Barta bounds for the 3dδ level of NeN¹⁶⁺ at R = 1.5

An electron in ℝ³ has H = −½Δ − 10/r_A − 7/r_B in atomic units, with A and B fixed 1.5 apart. With ξ = (r_A+r_B)/1.5 and η = (r_B−r_A)/1.5, 3dδ is ρ²e^(2iφ)f(ξ)g(η), in cylindrical ρ and φ, where f has no node and g has no node. We enclose its energy E without any integral.

Bounds are rounded outwards (lower ones down, upper ones up). Gaps come from the printed bounds.

The atomic ψ = ρ²e^(2iφ)exp(−(10/3)r_A) has Hψ/ψ = −50/9 − 7/r_B, which has no floor. With both cusps, ρ²e^(2iφ)exp(−(10/3)r_A − (7/3)r_B) has Hψ/ψ = −149/18 − (70/9)cos θ, where AB subtends θ at the electron, so −289/18 ≤ E ≤ −1/2.

For E = −(8/9)p², 2r_Ar_B(H−E) acts on fg as the sum of
X = −(ξ²−1)∂² − 6ξ∂ + p²(ξ²−1) − 25.5ξ and Y = −(1−η²)∂² + 6η∂ + p²(1−η²) − 4.5η.
X's lowest eigenvalue α and Y's lowest β grow with p and cancel at 3dδ, so α + β ≥ 0 at some p proves E ≥ −(8/9)p². By Barta's inequality they lie within the ranges of Xf/f and Yg/g for positive trial functions.

From below, take p = 3.39, t = (ξ−1)/(ξ+1) in [0,1), and f = (ξ+1)^(0.77) e^(−3.39ξ)h(t). Then Xf/f has the term (6.78×3.77 − 25.5)ξ ≥ 0.0606, and the rest is −7.531 − 2.133t − [t(1−t)²h″ + (3 − 14.02t − 2.54t²)h′]/h. Put h = exp(∫v dt) with v = 0.14. That makes the rest
−7.951 − 0.190t + 0.395t² − 0.020t³,
whose turning and end values are −7.951 at t = 0, −7.974 at 0.24 and −7.765 at 1. Adding the ξ term's 0.0606, α ≥ −7.92.
Put g = exp(∫v dη) with v = 0.97 + 1.58η. Then Yg/g = 11.492 − 4.5η − 11.492η² − (1−η²)(2.521 + 3.065η + 2.496η²) + 6η(0.97 + 1.58η)
= 8.971 − 1.745η − 1.988η² + 3.065η³ + 2.496η⁴,
whose turning and end values are 8.160 at η = −1, 9.253 at −0.30, 8.140 at 0.51 and 10.800 at 1. So β ≥ 8.13, α + β ≥ 0.21, and E ≥ −(8/9)(3.39)² ≥ −10.22. Here and below, coefficients are shown rounded, but each step and value uses the exact ones.

From above, take p = 3.31, and f = (ξ+1)^(0.85) e^(−3.31ξ)h(t). Then Xf/f has the term (6.62×3.85 − 25.5)ξ ≤ −0.013, and the rest is −8.177 − 2.4225t − [t(1−t)²h″ + (3 − 13.54t − 2.7t²)h′]/h. Put h = exp(∫v dt) with v = 0.15. That makes the rest
−8.627 − 0.414t + 0.45t² − 0.0225t³,
whose turning and end values are −8.6270 at t = 0, −8.7245 at 0.48 and −8.6135 at 1. Adding the ξ term's −0.013, α ≤ −8.626.
Put g = exp(∫v dη) with v = 1.42 + 0.74η. Then Yg/g = 10.9561 − 4.5η − 10.9561η² − (1−η²)(2.7564 + 2.1016η + 0.5476η²) + 6η(1.42 + 0.74η)
= 8.1997 + 1.9184η − 4.3073η² + 2.1016η³ + 0.5476η⁴,
whose turning and end values are 0.4200 at η = −1, 8.4489 at 0.29, 8.2750 at 0.77 and 8.4600 at 1. So β ≤ 8.460, α + β ≤ −0.166, and E ≤ −(8/9)(3.31)² ≤ −9.73.

At p = 3.39, α's floor −7.92 becomes −9.61 without the coefficient 0.14. At p = 3.39, β's floor 8.13 becomes 4.98 without the coefficient 0.97 and −1.32 without the coefficient 1.58. Without (ξ+1)^(0.77), Xf/f would fall like −5.16ξ and give no bound.

Tuning p and the polynomials in the two exponents, of the listed degrees in t and η, gives these bounds on E. It starts from a fit to the finite-difference results below. The slack is how far the floors lie under α and β at the true p.
degrees | lower | upper | gap/(−E) | slack under α, β | time
0, 0 | −20.7 | −8.5 | 123% | 2, 13 | 4 ms
0, 1 | −16.1 | −9.4 | 67% | 2, 8 | 40 ms
1, 2 | −10.12 | −9.81 | 3.1% | 0.004, 0.4 | 90 ms
1, 3 | −9.950 | −9.899 | 0.51% | 0.004, 0.03 | 90 ms
2, 4 | −9.944 | −9.924 | 0.20% | 0.0004, 0.02 | 80 ms
3, 6 | −9.93657 | −9.93569 | 0.0089% | 1×10⁻⁶, 0.002 | 0.1 s
4, 8 | −9.935985 | −9.935925 | 0.00060% | <10⁻⁶, 6×10⁻⁵ | 0.1 s

Finite differences, uncertified, give E ≈ −9.93596 and α = −β ≈ −8.360. At degree 2, the best Yg/g touches its floor at −1.00 (weight 0.08) and 0.51 (weight 0.92), the weights being the Lagrange multipliers of the search for the highest floor. As a distribution these have ⟨η⟩ = 0.39 and ⟨η²⟩ = 0.32, against the true 0.36 and 0.26.